Four bosons around a charge 10 in a plasma of screening length 5

In atomic units and in the continuum, four bosons around a fixed nucleus have H = Σ (pᵢ²/2 − 10y(rᵢ)) + Σ y(rᵢⱼ), with y = e^(−0.2r)/r and six pairs. Bound the lowest energy E.

Final and intermediate bounds are rounded outwards (lower ones down, upper ones up). Gaps come from the printed bounds.

1. Hulthén's potential. The s levels of Hulthén's −10δ/(e^(δr) − 1) are −(10/k − kδ/2)₊²/2, for k = 1, 2, …. The same formula with k > ℓ bounds the others, as lowering the centrifugal 1/r² to δ²/(4 sinh²(δr/2)) keeps it solvable. With δ = 0.2 that potential lies below −10y, so without repulsion E ≥ −4·9.9²/2 = −196.02.
δ = 0.4 fits better: with x = 0.2r, y exceeds δ/(e^(δr) − 1) by 0.2e^(−x)(1/x − 1/sinh x) ≤ 0.2x·e^(−x)/6 < 0.2/16. That costs at most 0.125 a particle, and E ≥ −4·(9.8²/2 + 0.125) = −192.58.

2. Bazley's projection. That potential's ground state is (e^(−9.8r) − e^(−10.2r))/r, at −48.02, and everything else lies at least 37.44 higher. In it
⟨e^(0.2r)⟩ = (1/19.4 − 2/19.8 + 1/20.2)/(1/19.6 − 2/20 + 1/20.4) ≤ 1.031,
⟨r·e^(0.2r)⟩ = (1/19.4² − 2/19.8² + 1/20.2²)/(1/19.6 − 2/20 + 1/20.4) ≤ 0.1562.
As 1/y(r₁₂) ≤ (r₁ + r₂)e^(0.2(r₁ + r₂)), Cauchy–Schwarz makes y(r₁₂) at least 1/(2·1.031·0.1562) ≥ 3.104 times the projector on two such orbitals. With n particles in the orbital, the extra energy is at least 6·3.104 (n = 4), 3·3.104 + 37.44 (n = 3), 3.104 + 2·37.44 (n = 2), 3·37.44 (n = 1) or 4·37.44 (n = 0). So E ≥ −192.58 + 6·3.104 ≥ −173.96.

3. Trial states. In e^(−10r), ⟨y(r)⟩ = 4·10³/20.2² ≥ 9.80296. The distance u = r₁₂ has the density (500u² + 10000u³ + 200000u⁴/3)e^(−20u), so ⟨y(r₁₂)⟩ = 10³/(2·20.2²) + 2·10⁴/20.2³ + 4·10⁵/20.2⁴ ≤ 6.0543. Hence E ≤ 4·(10²/2 − 10·9.80296) + 6·6.0543 ≤ −155.79.
In e^(−9r), ⟨y(r)⟩ = 4·9³/18.2² ≥ 8.80328 and ⟨y(r₁₂)⟩ = 9³/(2·18.2²) + 2·9⁴/18.2³ + 4·9⁵/18.2⁴ ≤ 5.4298. Hence E ≤ 4·(9²/2 − 10·8.80328) + 6·5.4298 ≤ −157.55.

Result: −173.96 ≤ E ≤ −157.55. Relative to the trial state's total binding, 157.55, the gaps are 24.4% (δ = 0.2), 22.2% (δ = 0.4) and 10.4% (Bazley). With one particle fewer the energy is at least −3·(48.02 + 0.125) + 3·3.104 ≥ −135.13, so the last one is bound by at least 22.42.

Second case. Four bosons around a fixed nucleus have H = Σ (pᵢ²/2 − 10y(rᵢ)) + Σ y(rᵢⱼ), with y = e^(−0.5r)/r and six pairs.

1. Hulthén's potential. With δ = 0.5 that potential lies below −10y, so without repulsion E ≥ −4·9.75²/2 = −1521/8 ≥ −190.13.
δ = 1 fits better: with x = 0.5r, y exceeds δ/(e^(δr) − 1) by 0.5e^(−x)(1/x − 1/sinh x) ≤ 0.5x·e^(−x)/6 < 0.5/16. That costs at most 0.313 a particle, and E ≥ −4·(9.5²/2 + 0.313) ≥ −181.76.

2. Bazley's projection. That potential's ground state is (e^(−9.5r) − e^(−10.5r))/r, at −45.125, and everything else lies at least 37.125 higher. In it
⟨e^(0.5r)⟩ = (1/18.5 − 2/19.5 + 1/20.5)/(1/19 − 2/20 + 1/21) ≤ 1.080,
⟨r·e^(0.5r)⟩ = (1/18.5² − 2/19.5² + 1/20.5²)/(1/19 − 2/20 + 1/21) ≤ 0.1663.
As 1/y(r₁₂) ≤ (r₁ + r₂)e^(0.5(r₁ + r₂)), Cauchy–Schwarz makes y(r₁₂) at least 1/(2·1.080·0.1663) ≥ 2.783 times the projector on two such orbitals. With n particles in the orbital, the extra energy is at least 6·2.783 (n = 4), 3·2.783 + 37.125 (n = 3), 2.783 + 2·37.125 (n = 2), 3·37.125 (n = 1) or 4·37.125 (n = 0). So E ≥ −181.76 + 6·2.783 ≥ −165.07.

3. Trial states. In e^(−10r), ⟨y(r)⟩ = 4·10³/20.5² ≥ 9.51814. The distance u = r₁₂ has the density (500u² + 10000u³ + 200000u⁴/3)e^(−20u), so ⟨y(r₁₂)⟩ = 10³/(2·20.5²) + 2·10⁴/20.5³ + 4·10⁵/20.5⁴ ≤ 5.7762. Hence E ≤ 4·(10²/2 − 10·9.51814) + 6·5.7762 ≤ −146.06.
In e^(−9r), ⟨y(r)⟩ = 4·9³/18.5² ≥ 8.52008 and ⟨y(r₁₂)⟩ = 9³/(2·18.5²) + 2·9⁴/18.5³ + 4·9⁵/18.5⁴ ≤ 5.1540. Hence E ≤ 4·(9²/2 − 10·8.52008) + 6·5.1540 ≤ −147.87.

Result: −165.07 ≤ E ≤ −147.87. Relative to the trial state's total binding, 147.87, the gaps are 28.6% (δ = 0.5), 22.9% (δ = 1) and 11.6% (Bazley). With one particle fewer the energy is at least −3·(45.125 + 0.313) + 3·2.783 ≥ −127.97, so the last one is bound by at least 19.9.

Third case. Four bosons around a fixed nucleus have H = Σ (pᵢ²/2 − 10y(rᵢ)) + Σ y(rᵢⱼ), with y = e^(−r)/r and six pairs.

1. Hulthén's potential. With δ = 1 that potential lies below −10y, so without repulsion E ≥ −4·9.5²/2 = −180.5.
δ = 2 fits better: with x = r, y exceeds δ/(e^(δr) − 1) by e^(−x)(1/x − 1/sinh x) ≤ x·e^(−x)/6 < 1/16. That costs at most 0.625 a particle, and E ≥ −4·(9²/2 + 0.625) = −164.5.

2. Bazley's projection. That potential's ground state is (e^(−9r) − e^(−11r))/r, at −40.5, and everything else lies at least 36 higher. In it
⟨e^(r)⟩ = (1/17 − 2/19 + 1/21)/(1/18 − 2/20 + 1/22) ≤ 1.168,
⟨r·e^(r)⟩ = (1/17² − 2/19² + 1/21²)/(1/18 − 2/20 + 1/22) ≤ 0.1858.
As 1/y(r₁₂) ≤ (r₁ + r₂)e^((r₁ + r₂)), Cauchy–Schwarz makes y(r₁₂) at least 1/(2·1.168·0.1858) ≥ 2.303 times the projector on two such orbitals. With n particles in the orbital, the extra energy is at least 6·2.303 (n = 4), 3·2.303 + 36 (n = 3), 2.303 + 2·36 (n = 2), 3·36 (n = 1) or 4·36 (n = 0). So E ≥ −164.5 + 6·2.303 ≥ −150.69.

3. Trial states. In e^(−10r), ⟨y(r)⟩ = 4·10³/21² ≥ 9.07029. The distance u = r₁₂ has the density (500u² + 10000u³ + 200000u⁴/3)e^(−20u), so ⟨y(r₁₂)⟩ = 10³/(2·21²) + 2·10⁴/21³ + 4·10⁵/21⁴ ≤ 5.3502. Hence E ≤ 4·(10²/2 − 10·9.07029) + 6·5.3502 ≤ −130.71.
In e^(−9r), ⟨y(r)⟩ = 4·9³/19² ≥ 8.07756 and ⟨y(r₁₂)⟩ = 9³/(2·19²) + 2·9⁴/19³ + 4·9⁵/19⁴ ≤ 4.7353. Hence E ≤ 4·(9²/2 − 10·8.07756) + 6·4.7353 ≤ −132.69.

Result: −150.69 ≤ E ≤ −132.69. Relative to the trial state's total binding, 132.69, the gaps are 36.0% (δ = 1), 24.0% (δ = 2) and 13.6% (Bazley). With one particle fewer the energy is at least −3·(40.5 + 0.625) + 3·2.303 ≥ −116.47, so the last one is bound by at least 16.22.